Weighted cluster bounds for the spinless t–V model on a two-dimensional net with 12-rings and five sites per cell at n = 1/5

Spinless fermions move on an infinite two-dimensional lattice with sites A, B, C, D and E in each cell. Each cell's bonds, with the far end's cell offset in brackets, are of four types:
  α: A–C, B–D
  β: A–D
  γ: C–E, B–E(0,1)
  δ: E–E(1,1)
Coordination numbers are 2 for A, B, C and D, and 4 for E.

  H = Σ_bonds [−t T_ij + V n_i n_j],

with T_ij = c†_i c_j + h.c. and n_i = c†_i c_i. Here t = 1 and V = −0.5. There are n = 1/5 fermions per site, or 1 per cell, and e is the ground-state energy per site. How well do clusters of 2 to 14 sites bound e from below?

Bounds are rounded outwards (lower ones down, upper ones up), and levels are rounded down unless marked “about”. Gaps and percentages come from the printed numbers.

Single bonds. Sharing each site's terms equally among its bonds writes H − μ Σ n_i, with μ = −2, as a sum of two-site operators h.
  α, 2 per cell (1 = A, 2 = C): h = −T_12 − 0.5 n_1 n_2 + (n_1 + n_2). With N = 0 to 2 fermions the lowest levels are 0, 0 and 1.5.
  β, 1 per cell (1 = A, 2 = D): the same h as α.
  γ, 2 per cell (1 = C, 2 = E): h = −T_12 − 0.5 n_1 n_2 + n_1 + 0.5 n_2. The levels are 0, 0.75 − 0.25√17 ≥ −0.2808 and 1.
  δ, 1 per cell (1 = E, 2 = E): h = −T_12 − 0.5 n_1 n_2 + 0.5(n_1 + n_2). The levels are 0, −0.5 and 0.5.
A cell has ⟨Σ n_i⟩ = 1, so e ≥ [2 × (0) + 0 + 2 × (−0.2808) − 0.5 − 2]/5 ≥ −0.6124.

Upper bounds come from trial states. Uncorrelated sites, filled at random, have energy −0.024. A Hartree–Fock state with about equal densities on equivalent sites gives e ≤ −0.4281. Separate strips holding 17/18 of the bonds, in matrix-product states of bond dimension 50, give e ≤ −0.4150. A gap is the distance from a lower bound to −0.4281, relative to the energy −0.024 + 0.4281 = 0.4041 gained over the uncorrelated sites.

Anderson's clusters. Averaging a ground state over the lattice's symmetries keeps its energy and gives equivalent terms equal means. The equivalent sites are A ~ D and B ~ C. So if a cluster operator h has the same total coefficient, for each type of term, as one cell of H − μ Σ n_i, then 5e − μ = ⟨h⟩, which is at least the lowest level λ of h over all sectors of particle number. Each bound has its own best μ, and a cluster's means refer to a mixture of the lowest states of h with the right density. Several clusters (I, II, …) may share h, and then their λ add. In equal sharing, each of them counts once for every symmetric copy that it has per cell. The table gives the lower bound on e when each total is shared equally, and when the shares are optimized. Sites are named by position, so B10 is site B of cell (1,0).
row | sites | shape | bonds | largest sector | equal weights | optimized | gap | seconds
(a) | A00 B00 D00; B00 E01 E12 | path; path | 1α 1β; 1γ 1δ | 3 | −0.5939 | −0.5430 | 28% | <0.1
(b) | A00 B00 D00 E01; B00 C01 E01 E12 | path; star | 1α 1β 1γ; 2γ 1δ | 6 | −0.6392 | −0.5230 | 23% | <0.1
(c) | A00 B00 D00 E01; A00 C00 E00 E11 | path; path | 1α 1β 1γ; 1α 1γ 1δ | 6 | −0.5729 | −0.5241 | 24% | 0.1
(d) | A00 B00 D00 E01 E12 | path | 1α 1β 1γ 1δ | 10 | −0.5550 | −0.5108 | 20% | <0.1
(e) | A00 B00 D00 E01 B11 E12 | path | 1α 1β 2γ 1δ | 20 | −0.5485 | −0.4977 | 17% | <0.1
(f) | A00 B00 C00 D00 E00 E11 | path | 2α 1β 1γ 1δ | 20 | −0.5750 | −0.5102 | 20% | <0.1
(g) | A00 B00 D00 E01 B11 D11 E12 | path | 2α 1β 2γ 1δ | 35 | −0.5068 | −0.4949 | 17% | 0.1
(h) | E00 A10 B10 D10 C11 E11 E22 | tree | 1α 1β 2γ 2δ | 35 | −0.5689 | −0.4563 | 7.0% | 0.1
(i) | A00 B00 D00 E01 A11 B11 D11 E12 | path | 2α 2β 2γ 1δ | 70 | −0.5119 | −0.4942 | 16% | 0.1
(j) | E00 A10 B10 D10 A11 C11 E11 E22 | tree | 2α 1β 2γ 2δ | 70 | −0.5254 | −0.4484 | 5.0% | 0.2
(k) | A00 B00 C00 D00 E00 A11 C11 D11 E11 | path | 3α 2β 2γ 1δ | 126 | −0.5242 | −0.4942 | 16% | 0.3
(l) | E00 A10 B10 D10 A11 C11 D11 E11 E22 | tree | 2α 2β 2γ 2δ | 126 | −0.5234 | −0.4466 | 4.6% | 0.2
(m) | A00 B00 C00 D00 E00 A11 B11 C11 D11 E11 | path | 4α 2β 2γ 1δ | 252 | −0.5398 | −0.4942 | 16% | 0.4
(n) | E00 A10 B10 C10 D10 A11 C11 D11 E11 E22 | tree | 3α 2β 2γ 2δ | 252 | −0.5332 | −0.4466 | 4.6% | 0.6
(o) | A00 B00 C00 D00 E00 E01 A11 B11 C11 D11 E11 E12 | 12-ring | 4α 2β 4γ 2δ | 924 | −0.4916 | −0.4916 | 16% | 0.4
(p) | E00 A10 B10 C10 D10 E10 A11 B11 C11 D11 E11 E22 | tree | 4α 2β 3γ 2δ | 924 | −0.5141 | −0.4465 | 4.6% | 2
(q) | A00 B00 C00 D00 E00 C01 E01 A11 B11 C11 D11 E11 C12 E12 | 12-ring, two dangling sites | 4α 2β 6γ 2δ | 3432 | −0.4947 | −0.4731 | 11% | 4
(r) | A00 B00 C00 D00 E00 E01 B10 A11 B11 C11 D11 E11 E12 E22 | 12-ring, two dangling sites | 4α 2β 5γ 3δ | 3432 | −0.4917 | −0.4543 | 6.5% | 17
With equal weights (b), (f), (h), (i), (j), (k), (l), (m), (n), (p), (q) and (r) each lose to some smaller cluster. Optimized, (h) with 7 sites beats every equal-weight row. At equal size, optimized (p) beats (o) despite having fewer bonds.

Number the sites as listed, from 1. Row (a) has bonds α 23, β 13 in I and γ 12, δ 23 in II. Its optimized weights, at μ = −2.16, round to
  h on I = −2 T_23 − T_13 − n_2 n_3 − 0.5 n_1 n_3 + n_1 + 3.32 n_3 + 1.72 n_2.
  h on II = −2 T_12 − T_23 − n_1 n_2 − 0.5 n_2 n_3 + 2.6 n_1 + 1.71 n_2 + 0.45 n_3.
With 0, 1, 2, … fermions the lowest levels are about 0.000, −0.002, 0.98, 4.54 on I; 0.00, −0.554, 0.13, 3.26 on II. The proved minima give e ≥ [−0.0017 − 0.5542 − 2.16]/5 ≥ −0.5432. A separate certificate, not shown, has less rounded coefficients, and its own minima over all particle numbers give −0.5430.

Row (d) has bonds α 23, β 13, γ 24, δ 45. Its optimized weights, at μ = −1.74, round to
  h = −2 T_23 − T_13 − 2 T_24 − T_45 − n_2 n_3 − 0.5 n_1 n_3 − n_2 n_4 − 0.5 n_4 n_5 + 0.69 n_1 + 2.79 n_3 + 3.48 n_2 + 1.48 n_4 + 0.26 n_5.
The levels are about 0.00, −0.814, −0.811, −0.21, 1.61, 5.70. The proved minimum gives e ≥ [−0.8144 − 1.74]/5 ≥ −0.5109. A separate certificate with less rounded coefficients gives −0.5108.

Row (e) has bonds α 23, β 13, γ 24 56, δ 46. Its optimized weights, at μ = −1.84, round to
  h = −2 T_23 − T_13 − 1.39 T_24 − 0.61 T_56 − T_46 − n_2 n_3 − 0.5 n_1 n_3 − 0.71 n_2 n_4 − 0.29 n_5 n_6 − 0.5 n_4 n_6 + 0.83 n_1 + 2.85 n_3 + 3.13 n_2 + 0.55 n_5 + 1.11 n_4 + 0.73 n_6.
The levels are about 0.00, −0.647, −0.651, −0.23, 0.73, 2.40, 6.20. The proved minimum gives e ≥ [−0.6507 − 1.84]/5 ≥ −0.4982. A separate certificate with less rounded coefficients gives −0.4977.

Row (l) has bonds α 34 56, β 24 57, γ 38 68, δ 18 89. In its certificate, at μ = −1.69, h is the sum over rows of the coefficient times the average of the operators.
operators | equal share | mean at equal shares (uncertified) | optimized coefficient, rounded
n_i on A and D, total 3.38:
  n_2, n_7 | 1/2 | 0.07 | 0.89
  n_4, n_5 | 1/2 | 0.28 | 2.49
n_i on E, total 1.69:
  n_1, n_9 | 2/3 | 0.06 | 0.18
  n_8 | 1/3 | 0.52 | 1.51
The terms that leave no choice add −2(T_34 + T_56)/2 − (T_24 + T_57)/2 − 2(T_38 + T_68)/2 − (T_18 + T_89)/2 − (n_3 n_4 + n_5 n_6)/2 − 0.5(n_2 n_4 + n_5 n_7)/2 − (n_3 n_8 + n_6 n_8)/2 − 0.5(n_1 n_8 + n_8 n_9)/2 + 3.38(n_3 + n_6)/2.
The levels are about 0.00, −0.543, −0.544, −0.541, −0.541, −0.20, 0.38, 1.42, 3.18, 5.45. The proved minimum gives e ≥ [−0.5437 − 1.69]/5 ≥ −0.4468. A separate certificate with less rounded coefficients gives −0.4466. Equal weights let ⟨n_8⟩ exceed ⟨n_1⟩ by 0.46, and the optimum brings both to about 0.31.

Reweighting (l) gains 0.0768, or 81% of its gap at equal weights.

The gap 0.0185 of (l) splits among the terms of H by the difference of their uncertified means:
term | coefficient per site | mean in the bound | in the best trial state | part of the gap
T_ij on α bonds | −0.4 | 0.3099 | 0.2912 | 0.0075
T_ij on β bonds | −0.2 | 0.3294 | 0.2956 | 0.0068
T_ij on γ bonds | −0.4 | 0.3840 | 0.4019 | −0.0072
T_ij on δ bonds | −0.2 | 0.4581 | 0.3910 | 0.0134
n_i n_j on α bonds | −0.2 | 0.0077 | 0.0050 | 0.0005
n_i n_j on β bonds | −0.1 | 0.0035 | 0.0025 | 0.0001
n_i n_j on γ bonds | −0.2 | 0.0211 | 0.0188 | 0.0005
n_i n_j on δ bonds | −0.1 | 0.0546 | 0.0858 | −0.0031

Result: −0.4465 ≤ e ≤ −0.4281, a gap of 4.6%. The lower bound comes from row (p), by a separate certificate that is not shown.